Two-electron density-matrix bounds for HMgBH₂ with B–H1 at 1.5 Å, (4e, 5o)

The model geometry is planar C2v, with these bond lengths in Å: Mg–B 2.29; B–H1, B–H2 1.21; Mg–H3 1.73. Angles: B–Mg–H3 180°, H1–B–Mg 124°. From there B–H1 is set to 1.5 Å, the pieces moving rigidly. H is the Coulomb Hamiltonian of 4 electrons in the 5 natural orbitals of a ¹A′ CASSCF/def2-SVP solution, with 8 inner orbitals (7 a′, 1 a″) kept full. This finite model is defined by its integrals in double precision, and its lower bounds say nothing about the continuum.

Orbitals (Cs labels; main atomic weights; outer means beyond the valence shells):
1 (a′): σ(B–H2); H2 1s 49%, B 2p 31%
2 (a′): σ(B–H1); H1 1s 51%, B 2p 41%
3 (a′): σ*(B–H1); H1 1s 47%, B 2p 35%
4 (a′): σ*(B–H2); H2 1s 48%, B 2p 31%
5 (a″): partly outer

The determinant Φ with occupations |22000⟩ lies at −225.8450 hartree. E is H's lowest singlet eigenvalue, in millihartree (mEh) from there, and −E will be called the correlation energy. How closely does each positivity condition bound E, and what does it forbid?

Energy bounds are rounded outwards (lower ones down, upper ones up). The gaps and percentages that follow come from the printed numbers, and are rounded down where marked ≥.

⟨H⟩ is linear in the one- and two-electron density matrices (the moments), so its minimum under conditions that every state obeys is a lower bound, here certified in interval arithmetic. The minimizing moments are called the optimum. With annihilators a, occupations n = a†a and their total N, ⟨B†B⟩ ≥ 0 for any linear combination B of monomials aa (D), a†a† (Q) or a†a (G). For aaa (T1) or a†aa (T2), the three-electron terms cancel in ⟨B†B + BB†⟩ ≥ 0. The moments are spin-invariant, and obey the sum rules ⟨X(N − 4)⟩ = ⟨XS_z⟩ = 0 for X = 1 or a†a. So the 4 electrons form 3 singlet and 3 triplet pairs, and the 6 holes 6 and 9. The 118 distinct moments fill blocks of these sizes.
operators | A′ | A″
D, Q, spin 0 | 11 | 4
D, Q, spin 1 | 6 | 4
G, spin 0 | 17 | 8
G, spin 1 | 17 | 8
T1, spin 1/2 | 24 | 16
T1, spin 3/2 | 4 | 6
T2, spin 1/2 | 76 | 49
T2, spin 3/2 | 28 | 22

H couples Φ by V = 143 mEh to a function with occupations |20200⟩ that lies Δ = 1035 above it, so those two alone reach about Δ/2 − √(V² + Δ²/4) = −19. Full CI (30 ¹A′ functions) gives a state Ψ with the leading weights |22000⟩ 0.970, |20200⟩ 0.017, |02020⟩ 0.0067, |02002⟩ 0.0035, |11020⟩ 0.00071, |11110⟩ 0.00046 and occupations 1.977, 1.963, 0.037, 0.016, 0.007. Ψ proves E ≤ −40.8144 and is numerically exact, so a lower bound's gap to that is its own slack. Among cheaper upper bounds, CISD (18 functions) gives −40.19 and CISDT (26 functions) gives −40.23.

In the ladder, Pauli caps each spin orbital at one electron. An eigenvalue is the least value of a condition's mean square over B with coefficients of norm 1, and the last column has those below −10⁻⁵ of the next two conditions, at each optimum.
conditions | E ≥ | gap | gap over −E | seconds | eigenvalues
D | −615 | 574.1856 | 1407% | 0.02 | Q −1.0, G −2.0
D+Pauli | −615 | 574.1856 | 1407% | 0.02 | Q −1.0, G −2.0
DQ | −64.8 | 23.9856 | 59% | 0.03 | G −0.11, T1 −0.049
DG | −42.243 | 1.4286 | 3.5% | 0.05 | Q −0.012, T1 −0.010
DQG | −41.753 | 0.9386 | 2.3% | 0.05 | T1 −0.0017, T2 −0.0027
DQG+T1 | −40.8980 | 0.0836 | 0.20% | 0.09 | T2 −0.00023
DQG+T2 | −40.8154 | 0.0010 | 0.0025% | 0.3 | –
DQG+T1+T2 | −40.8153 | 0.0009 | 0.0022% | 0.3 | –

The D+Pauli optimum violates Q, for example on orbital 1 [σ(B–H2)]. For B = a†₁↑a†₁↓, B†B = (1−n₁↑)(1−n₁↓) = 1 − n₁↑ − n₁↓ + n₁↑n₁↓ has the mean 0.011 in Ψ, but −0.846 in that optimum. In all, Q closes 96% of the D+Pauli gap. Imposing this inequality alone gives E ≥ −355, or 47% of the gain from Q.

The DQ optimum violates G, for example on orbitals 1 [σ(B–H2)], 2 [σ(B–H1)], 3 [σ*(B–H1)] and 4 [σ*(B–H2)]. Take B₁ = a†₃↑a₂↑, B₂ = a†₂↓a₃↓ and B₃ = a†₁↑a₄↑.
rounded mean of | Ψ | DQ
B₁†B₁ = n₂↑(1−n₃↑) = n₂↑ − n₂↑n₃↑ | 0.981 | 0.980
B₂†B₂ = (1−n₂↓)n₃↓ = n₃↓ − n₂↓n₃↓ | 0.018 | 0.020
B₃†B₃ = (1−n₁↑)n₄↑ = n₄↑ − n₁↑n₄↑ | 0.008 | 0.016
B₁†B₂ = a†₂↑a₃↑a†₂↓a₃↓ = a†₂↑a†₂↓a₃↓a₃↑ | −0.132 | −0.159
B₁†B₃ = a†₂↑a₃↑a†₁↑a₄↑ = −a†₁↑a†₂↑a₄↑a₃↑ | 0.007 | 0.125
B₂†B₃ = a†₃↓a₂↓a†₁↑a₄↑ = −a†₁↑a†₃↓a₄↑a₂↓ | −0.001 | 0.000
For B = B₁ + 3B₂ − 3B₃, the last column gives ⟨B†B⟩ = 0.980 + 9×0.020 + 9×0.016 − 6×0.159 − 6×0.125 − 18×0.000 = −0.400, against 0.399 in Ψ. In all, G closes 96% of the DQ gap. Imposing this 3×3 block alone gives E ≥ −55.47, or 40% of the gain from G. All of G on these 4 orbitals gives E ≥ −42.228, or 98% of that gain.

The DG optimum violates Q, for example on orbitals 1 [σ(B–H2)], 2 [σ(B–H1)] and 3 [σ*(B–H1)]. Take B₁ = a†₃↑a†₃↓, B₂ = a†₂↑a†₂↓ and B₃ = a†₁↑a†₁↓.
rounded mean of | Ψ | DG
B₁†B₁ = (1−n₃↑)(1−n₃↓) = 1 − n₃↑ − n₃↓ + n₃↑n₃↓ | 0.9809 | 0.9808
B₂†B₂ = (1−n₂↑)(1−n₂↓) = 1 − n₂↑ − n₂↓ + n₂↑n₂↓ | 0.0179 | 0.0184
B₃†B₃ = (1−n₁↑)(1−n₁↓) = 1 − n₁↑ − n₁↓ + n₁↑n₁↓ | 0.0109 | 0.0108
B₁†B₂ = a₃↓a₃↑a†₂↑a†₂↓ = a†₂↑a†₂↓a₃↓a₃↑ | −0.1316 | −0.1328
B₁†B₃ = a₃↓a₃↑a†₁↑a†₁↓ = a†₁↑a†₁↓a₃↓a₃↑ | −0.0084 | −0.0241
B₂†B₃ = a₂↓a₂↑a†₁↑a†₁↓ = a†₁↑a†₁↓a₂↓a₂↑ | 0.0016 | −0.0060
For B = B₁ + 5B₂ + 3B₃, the last column gives ⟨B†B⟩ = 0.9808 + 25×0.0184 + 9×0.0108 − 10×0.1328 − 6×0.0241 − 30×0.0060 = −0.1146, against 0.2081 in Ψ. In all, Q closes 34% of the DG gap. Imposing this 3×3 block alone gives E ≥ −42.126, or 24% of the gain from Q. All of Q on these 3 orbitals gives E ≥ −42.021, or 45% of that gain.

The DQG optimum violates T1, for example on orbitals 1 [σ(B–H2)], 2 [σ(B–H1)] and 3 [σ*(B–H1)]. Take B₁ = a₃↑a₂↓a₂↑ and B₂ = a₃↑a₂↑a₁↓ (braces are anticommutators).
rounded mean of | Ψ | DQG
{B₁†, B₁} = n₂↑n₂↓n₃↑ + (1−n₂↑)(1−n₂↓)(1−n₃↑) = 1 − n₂↑ − n₂↓ − n₃↑ + n₂↑n₂↓ + n₂↑n₃↑ + n₂↓n₃↑ | 0.0004 | 0.0005
{B₂†, B₂} = n₁↓n₂↑n₃↑ + (1−n₁↓)(1−n₂↑)(1−n₃↑) | 0.0006 | 0.0005
{B₁†, B₂} = −[n₂↑n₃↑ − (1−n₂↑)(1−n₃↑)]a†₂↓a₁↓ = (1 − n₂↑ − n₃↑)a†₂↓a₁↓ | 0.0004 | 0.0009
In the last column the cross term's size exceeds the Cauchy–Schwarz limit √(0.0005×0.0005) = 0.0005. For B = B₁ − B₂, ⟨B†B + BB†⟩ = 0.0005 + 0.0005 − 2×0.0009 = −0.0008, against 0.0002 in Ψ. In all, T1 closes 91% of the DQG gap. Imposing this 2×2 block alone gives E ≥ −41.685, or 8.0% of the gain from T1. All of T1 on these 3 orbitals gives E ≥ −41.621, or 15% of that gain.

The DQG optimum violates T2, for example on orbitals 1 [σ(B–H2)], 2 [σ(B–H1)], 3 [σ*(B–H1)] and 4 [σ*(B–H2)]. Take B₁ = a†₂↓a₃↑a₁↑, B₂ = a†₁↓a₃↑a₂↑ and B₃ = a†₁↓a₄↑a₁↑.
rounded mean of | Ψ | DQG
{B₁†, B₁} = n₁↑(1−n₂↓)n₃↑ + (1−n₁↑)n₂↓(1−n₃↑) = n₂↓ − n₁↑n₂↓ + n₁↑n₃↑ − n₂↓n₃↑ | 0.0279 | 0.0264
{B₂†, B₂} = (1−n₁↓)n₂↑n₃↑ + n₁↓(1−n₂↑)(1−n₃↑) | 0.0004 | 0.0005
{B₃†, B₃} = n₁↑(1−n₁↓)n₄↑ + (1−n₁↑)n₁↓(1−n₄↑) | 0.0006 | 0.0003
{B₁†, B₂} = −[n₃↑ + (1−n₃↑)]a†₁↑a†₁↓a₂↓a₂↑ = −a†₁↑a†₁↓a₂↓a₂↑ | −0.0016 | −0.0037
{B₁†, B₃} = −[n₁↑ + (1−n₁↑)]a†₁↓a†₃↑a₄↑a₂↓ = −a†₁↓a†₃↑a₄↑a₂↓ | −0.0015 | −0.0036
{B₂†, B₃} = [(1−n₁↓) + n₁↓]a†₂↑a†₃↑a₄↑a₁↑ = a†₂↑a†₃↑a₄↑a₁↑ | −0.0003 | −0.0003
For B = B₁ + 3B₂ + 3B₃, the last column gives ⟨B†B + BB†⟩ = 0.0264 + 9×0.0005 + 9×0.0003 − 6×0.0037 − 6×0.0036 − 18×0.0003 = −0.0156, against 0.0129 in Ψ. In all, T2 closes 99.9% of the DQG gap. Imposing this 3×3 block alone gives E ≥ −41.218, or 57% of the gain from T2. All of T2 on these 4 orbitals gives E ≥ −40.8241, or 99.1% of that gain.

The DQG+T1 optimum violates T2, for example on orbitals 3 [σ*(B–H1)] and 5 [partly outer]. For B = a†₅↓a₅↑a₃↑, {B†, B} = n₃↑n₅↑(1−n₅↓) + (1−n₃↑)(1−n₅↑)n₅↓ = n₅↓ + n₃↑n₅↑ − n₃↑n₅↓ − n₅↑n₅↓ has the rounded mean 0.00000 in Ψ, but −0.00003 in that optimum. In all, T2 closes 99% of the DQG+T1 gap. Imposing this inequality alone gives E ≥ −40.8910, or 8.5% of the gain from T2. All of T2 on these 2 orbitals gives E ≥ −40.8910, or 8.5% of that gain.

The optima's moments, here and above, are uncertified. In this selection, n with no arrow counts both spins.
rounded mean of | Ψ | DQG+T1+T2 | DQG+T1 | DQG | DQ
n₁ | 1.977 | 1.977 | 1.977 | 1.976 | 1.959
n₂ | 1.963 | 1.963 | 1.962 | 1.962 | 1.959
n₃ | 0.037 | 0.037 | 0.037 | 0.038 | 0.041
n₄ | 0.016 | 0.016 | 0.016 | 0.017 | 0.032
n₅ | 0.007 | 0.007 | 0.007 | 0.008 | 0.009
a†₃↑a†₃↓a₂↓a₂↑ | −0.132 | −0.132 | −0.132 | −0.132 | −0.159
a†₄↑a†₄↓a₁↓a₁↑ | −0.082 | −0.082 | −0.082 | −0.083 | −0.135
a†₅↑a†₅↓a₁↓a₁↑ | −0.060 | −0.060 | −0.060 | −0.062 | −0.082

So −40.8153 ≤ E ≤ −40.8144. CISD provably holds at least 40.19/41.753 ≥ 96.2% of the correlation energy by DQG, and 40.19/40.8153 ≥ 98.4% by DQG+T1+T2.